Bounds on the spread of a π₄ hole in 4-(dimethylamino)benzonitrile

4-(Dimethylamino)benzonitrile, C₉H₁₀N₂, has the SMILES CN(C)c1ccc(C#N)cc1, whose order numbers its heavy atoms. Its heavy atoms are held planar, with these (x, y, z) in Å and their images under x → −x and y → −y: C1 (0, −1.26, 2.33), N2 (0, 0, 1.60), C4 (0, 0, 0.22), C5 (0, 1.21, −0.52), C6 (0, 1.21, −1.91), C7 (0, 0, −2.63), C8 (0, 0, −4.05), N9 (0, 0, −5.22), H on C1 (0, −1.05, 3.40), H on C1 (0.89, −1.86, 2.10). The other hydrogens lie on the outer bisectors, with C–H = 1.09 Å. π means odd in x. Ĥ is the Coulomb Hamiltonian of 8 of its 14 valence π electrons (70 electrons in all are frozen) in 8 orbitals: π₄² π₅² π₆² π₇² of Hartree–Fock (RHF) in 6-31G, and the lowest 4 of the 6 virtual π combinations closest to the STO-3G space. Its rounded integrals define a finite-basis problem, not the continuum one. Energies are in eV, with totals counted from E(RHF) = −455.332 Eh. The Fock levels are π₄ −13.09, π₅ −11.16 (29% on N2), π₆ −9.74 (26% each on C11 and C5), π₇ −7.96 (26% on N2), π₈ 4.78 (26% on C4), π₉ 5.93 (26% each on C10 and C6), π₁₀ 9.47 (30% on C8) and π₁₁ 12.76 (23% on C7). Percentages are uncertified weights of orbitals on atoms and, below, of vectors in excitations i → a of the RHF determinant (only the largest are listed).

ψ is the lowest of 924 ¹A₁ states (in C₂v). An electron is suddenly removed from π₄. Bound the probability F(t) that the ion is left less than t above ψ, from k Lanczos steps on the normalized hole state. Their diagonal and off-diagonal elements a_k and b_k are fixed by its first 2k energy moments (ψ comes from an untimed, verified diagonalization). Bounds are rounded outwards. Widths are taken from the printed bounds; other table entries, intermediate steps and diagnostics use unrounded values.

The π₄ spin orbital has occupation 0.9854, and its hole spreads over 1204 ²B₁ states with mean a₁ = 13.465, against Koopmans' 13.09. The variance, b₁² = 2.265², is 35% π₅ π₇ → π₈, 9.6% π₆ π₇ → π₉ and 6.8% π₇² → π₁₀. By Cantelli, F(9) ≤ 2.265²/(2.265² + 4.465²) ≈ 0.205 and F(21) ≥ 7.535²/(2.265² + 7.535²) ≈ 0.917.

With a₂ = 20.520 and b₂ = 5.395, the orthonormal polynomials at t = 15 are p₁ = 1.535/2.265 = 0.6777 and p₂ = (−5.520×0.6777 − 2.265)/5.395 = −1.1132. So a line at 15 can hold at most 1/(1 + 0.6777² + 1.1132²) ≈ 0.371. It does so when the Lanczos matrix is extended to 3×3 with the diagonal element 15 − 5.395×0.6777/(−1.1132) ≈ 18.3, which gives the rounded weights 0.6068 at 12.1, 0.3706 at 15 and 0.0227 at 25.2. By the Chebyshev–Markov–Stieltjes inequalities, its weight below t, without and with that line, encloses the true one: F(15) is in [0.606, 0.978]. No gap is needed.

The chain goes on with (a, b) = (30.3, 11.1), (38.3, 16.5), …, and 32 steps take 25 ms. The table bounds F(t), and its last row the most that any cell of a fine partition of the energy axis can hold:
t | k = 1 | k = 2 | k = 4 | k = 8 | k = 16 | k = 32
9 | [0, 0.205] | [0, 0.053] | [0, 0.008] | [0, 0.004] | [0, 0.002] | [0, 0.001]
11 | [0, 0.458] | [0, 0.226] | [0, 0.070] | [0, 0.045] | [0, 0.004] | [0.001, 0.002]
12 | [0, 0.706] | [0, 0.563] | [0, 0.374] | [0, 0.304] | [0, 0.041] | [0.001, 0.002]
13 | [0, 0.960] | [0.004, 0.948] | [0.131, 0.903] | [0.226, 0.884] | [0.678, 0.838] | [0.823, 0.824]
14 | [0.052, 1] | [0.326, 0.971] | [0.605, 0.923] | [0.676, 0.902] | [0.799, 0.851] | [0.823, 0.824]
15 | [0.314, 1] | [0.606, 0.978] | [0.741, 0.941] | [0.776, 0.921] | [0.815, 0.875] | [0.823, 0.827]
17 | [0.708, 1] | [0.807, 0.990] | [0.826, 0.981] | [0.840, 0.971] | [0.854, 0.963] | [0.892, 0.934]
21 | [0.917, 1] | [0.917, 1] | [0.940, 0.999] | [0.951, 0.997] | [0.959, 0.994] | [0.970, 0.986]
any one line | ≤ 1 | ≤ 0.95 | ≤ 0.89 | ≤ 0.86 | ≤ 0.83 | ≤ 0.83

Diagonalization (uncertified) finds the main lines 0.82 at 12.56 (78% π₄ hole), 0.050 at 15.47 (57% π₆ π₇ → π₉), 0.039 at 16.42 (21% π₇² → π₁₀) and 0.019 at 17.68 (17% π₅ π₇ → π₈). The widest interval left, at t = 17, is 0.58 eV from the line at 16.42. By k = 32, at least 17% of the π₄ hole is provably outside its strongest line.

For each hole, the same bounds on F at a window's two ends bound the weight in it:
hole | occupation | a₁ | b₁ | k | heaviest Ritz line | window | weight in it
π₄ | 0.985 | 13.46 | 2.27 | 32 | 0.822 at 12.56 | 11 to 15 | [0.821, 0.825]
π₅ | 0.987 | 11.42 | 2.67 | 32 | 0.853 at 10.56 | 9 to 13 | [0.853, 0.854]
π₆ | 0.971 | 10.27 | 2.45 | 32 | 0.932 at 9.66 | 8 to 12 | [0.931, 0.932]
π₇ | 0.977 | 8.36 | 2.75 | 32 | 0.944 at 7.75 | 6 to 10 | [0.943, 0.944]